Lowest level of a pentomino with attractive, free and hard walls

A · · ·
B C D E

In the union of these 5 unit squares, a particle has the energy ∫|∇ψ|² + ∮αψ², so that ∂ψ/∂n + αψ = 0 on the boundary. Here α = ∞ (hard, ψ = 0) along the left of AB and the top of A; α = 0 (free, or Neumann) along the bottom of BCDE and the right of E; and α = −2 on every other wall. Bound the lowest eigenvalue λ, in the continuum, and decide its sign. Then bound the probabilities of some well-occupied squares.

Bounds, including those on probabilities, are rounded outwards (lower ones down, upper ones up). Gaps and the probabilities' ranges come from the printed numbers.

Along a straight run of squares, the energy per unit probability is at least the lowest level of an interval with the same length and end coefficients.

direction | runs | length | α at the ends | level ≥
along x | A | 1 | −2, ∞ | −3.668
along x | BCDE | 4 | 0, ∞ | 0.154
along y | AB | 2 | 0, ∞ | 0.616
along y | C, D, E | 1 | −2, 0 | −4.266

No square's two runs are cheaper than C's, so slicing gives λ ≥ −4.112.

From above, try a piecewise bilinear ψ with these corner values:

 0  0  ·  ·  ·
 0  2  9 14 16
 0  1  2  3  3

Summed over A to E, ∫|∇ψ|² = (16 + 16 + 228 + 556 + 874)/6 = 845/3 and ∫ψ² = (16 + 28 + 546 + 2038 + 3352)/36 = 1495/9. The integral of ψ² is 1186/3 where α = −2. So λ ≤ −4581/1495 ≤ −3.064.

Hersch's method gives each shared edge its own number p, and adds p∫ψ² over that edge to the energy on one side and −p∫ψ² on the other, which changes nothing in total. Each square then separates into intervals with these Robin coefficients at their ends (α at walls), and λ is at least the lowest square's level. The table gives each interval's two coefficients and its ground state, with rounded constants and coordinates measured within the square, and adds up the exact levels, each rounded down.

square | x ends: ground state | y ends: ground state | level ≥
A | (∞, −2): sinh(1.92x) | (−1.126, ∞): sinh(0.623(1−y)) | −3.668 − 0.388 = −4.056
B | (∞, −2.259): sinh(2.20x) | (0, 1.126): cos(0.898y) | −4.861 + 0.805 = −4.056
C | (2.259, −0.593): sin(0.457x + 0.20) | (0, −2): cosh(2.07y) | 0.208 − 4.266 = −4.058
D | (0.593, −0.225): cos(0.457x − 0.91) | (0, −2): cosh(2.07y) | 0.208 − 4.266 = −4.058
E | (0.225, 0): cos(0.457(1−x)) | (0, −2): cosh(2.07y) | 0.209 − 4.266 = −4.057

Hence λ ≥ −4.058, set by C and D. Subdividing tightens this. Each row below uses the optimal p on its grid for the lower bound, and Rayleigh–Ritz with piecewise biquadratic functions for the upper one. The best trial state's kinetic energy is 3.45. Graded parts grow as 1:3:5:… from both ends.

parts per side | numbers p | functions | lower | upper | gap/kinetic energy | time
1 | 4 | 26 | −4.057 | −3.994 | 1.8% | 8 ms
2 equal | 28 | 92 | −4.0504 | −4.0405 | 0.29% | 10 ms
4 graded | 136 | 344 | −4.0474 | −4.0451 | 0.067% | 30 ms
8 graded | 592 | 1328 | −4.04652 | −4.04610 | 0.012% | 70 ms
16 graded | 2464 | 5216 | −4.046282 | −4.046188 | 0.0027% | 0.3 s

The attraction pulls λ below zero, which the bilinear trial state is the first to prove.

Add a potential ±v where the ground state has probability P. As a trial state it gives λ(±v) ≤ λ ± vP, so with λ ≤ −4.046188, Hersch's lower bounds on λ(+v) and λ(−v) confine P.

place | v | λ(+v) ≥ | λ(−v) ≥ | proved range of P | best trial state
E | 0.05 | −4.018965 | −4.074245 | 54.4% to 56.2% | 55.3%
D | 0.05 | −4.029232 | −4.063685 | 33.9% to 35.0% | 34.4%
C | 0.05 | −4.041529 | −4.051304 | 9.3% to 10.3% | 9.8%